Do 4dσ and 4fσ cross in OLi¹⁰⁺?

An electron in ℝ³ has H = −½Δ − 8/r_A − 3/r_B in atomic units, with A and B fixed R apart. In ξ = (r_A+r_B)/R and η = (r_B−r_A)/R, the level 4dσ has axial angular momentum m = 0, one node in ξ and 2 nodes in η, and 4fσ has m = 0, no node in ξ and 3 nodes in η (the names are those of the united atom). Are their energies E(R) ever equal?

Bounds are rounded outwards (lower ones down, upper ones up). The column "apart by at least" and the percentage come from the printed bounds.

4dσ starts from charge 11's 4d as −121/32 − (121/140)R². 2sσ, 3pσ and 4dσ never cross, so at large R they end at −8 (n = 2 on A), −32/9 (n = 3 on A) and −2 (n = 4 on A), 4dσ with parabolic numbers n₁ = 1, n₂ = 2. There it is about −2 − 3/R − 9/(4R²).
4fσ starts from charge 11's 4f as −121/32 − 0.2881R². 1sσ, 2pσ, 3dσ and 4fσ never cross, so at large R they end at −32 (n = 1 on A), −8 (n = 2 on A), −9/2 (n = 1 on B) and −32/9 (n = 3 on A), 4fσ with parabolic numbers n₁ = 0, n₂ = 2. There it is about −32/9 − 3/R − 27/(8R²).
These series put 4dσ lower at small R and 4fσ lower at large R.

With E = −2p²/R², 2r_Ar_B(H−E) is the sum of X = −∂(ξ²−1)∂ + p²(ξ²−1) − 11Rξ on ξ > 1 and Y = −∂(1−η²)∂ + p²(1−η²) − 5Rη on |η| < 1. 4dσ pairs X's second eigenvalue α with Y's third β, and 4fσ the lowest with the fourth. As α + β grows with p and vanishes at the level, a level is above a trial energy exactly when its α + β > 0 there. On Laguerre and Legendre series, X and Y are diagonal plus a sum of squares. Dropping the squares beyond a cut gives exact floors under α and β, and zeroing the coefficients beyond it gives ceilings.
At R = 1 and p = 1.47, 4dσ has α ≤ −7.9 and β ≤ 7.6, so α + β ≤ −0.3; 4fσ has α ≥ −13.0 and β ≥ 13.3, so α + β ≥ 0.3. So 4dσ < −2(1.47/1)² < 4fσ.
At R = 1.5 and p = 2.3, 4dσ has α ≥ −8.4 and β ≥ 9.7, so α + β ≥ 1.3; 4fσ has α ≤ −15.5 and β ≤ 15.2, so α + β ≤ −0.3. So 4fσ < −2(2.3/1.5)² < 4dσ.
Hence they cross between 1 and 1.5. At 1.5, cuts at N Laguerre and L Legendre terms give:
N | L | 4fσ | 4dσ | apart by at least | time
3 | 5 | [−5.68, −4.69] | [−4.41, −4.25] | 0.28 | 10 ms
3 | 7 | [−4.892, −4.867] | [−4.291, −4.270] | 0.576 | 10 ms
4 | 9 | [−4.869, −4.868] | [−4.278, −4.277] | 0.59 | 10 ms

Bisecting [1, 1.5], with cuts that enclose each level to 1/30 of their difference before rounding:
R | 4dσ | 4fσ | lower | N, L (each the larger of the two levels')
1.2 | [−4.4309, −4.4307] | [−4.4271, −4.4270] | 4dσ | 4, 9
1.4 | [−4.34, −4.33] | [−4.73, −4.72] | 4fσ | 4, 8
1.3 | [−4.39, −4.38] | [−4.58, −4.57] | 4fσ | 4, 8
1.25 | [−4.412, −4.411] | [−4.500, −4.498] | 4fσ | 4, 8
1.22 | [−4.424, −4.423] | [−4.456, −4.455] | 4fσ | 4, 8
1.21 | [−4.428, −4.427] | [−4.442, −4.441] | 4fσ | 4, 8
1.205 | [−4.4291, −4.4289] | [−4.4341, −4.4340] | 4fσ | 4, 9
1.202 | [−4.43006, −4.43005] | [−4.42986, −4.42985] | 4dσ | 5, 9
A crossing lies in [1.202, 1.205], a range of 0.25%. The product RE falls as R grows, by the virial theorem, so the energy there is between 1.205×(−4.429)/1.202 ≥ −4.441 and 1.202×(−4.43)/1.205 ≤ −4.418, using long cuts for 4dσ's floor at 1.205 and its ceiling at 1.202.

There, uncertified, 4dσ has kinetic energy 4.00, ⟨ξ⟩ = 1.87 and ⟨η⟩ = −0.31 in its eigenfunctions of X and Y, and 4fσ has 6.12, 1.77 and −0.12, so the slopes differ by 2.12/1.20 ≈ 1.8. Both have m = 0, yet the non-crossing rule fails, because α is a further conserved quantity: about −8.34 for 4dσ and −14.0 for 4fσ.

Since RE falls, on a stretch [x, y] the difference 4dσ − 4fσ is at least (y × 4dσ's floor at y − x × 4fσ's ceiling at x)/y:
on [2.11, 3], (2.11×5.3 − 3×3.4)/3 ≥ 0.327;
on [1.67, 2.11], (1.67×5 − 2.11×3.9)/2.11 ≥ 0.0573;
on [1.5, 1.67], (1.5×4.86 − 1.67×4.17)/1.67 ≥ 0.195.
That excludes a crossing from 1.5 to 3.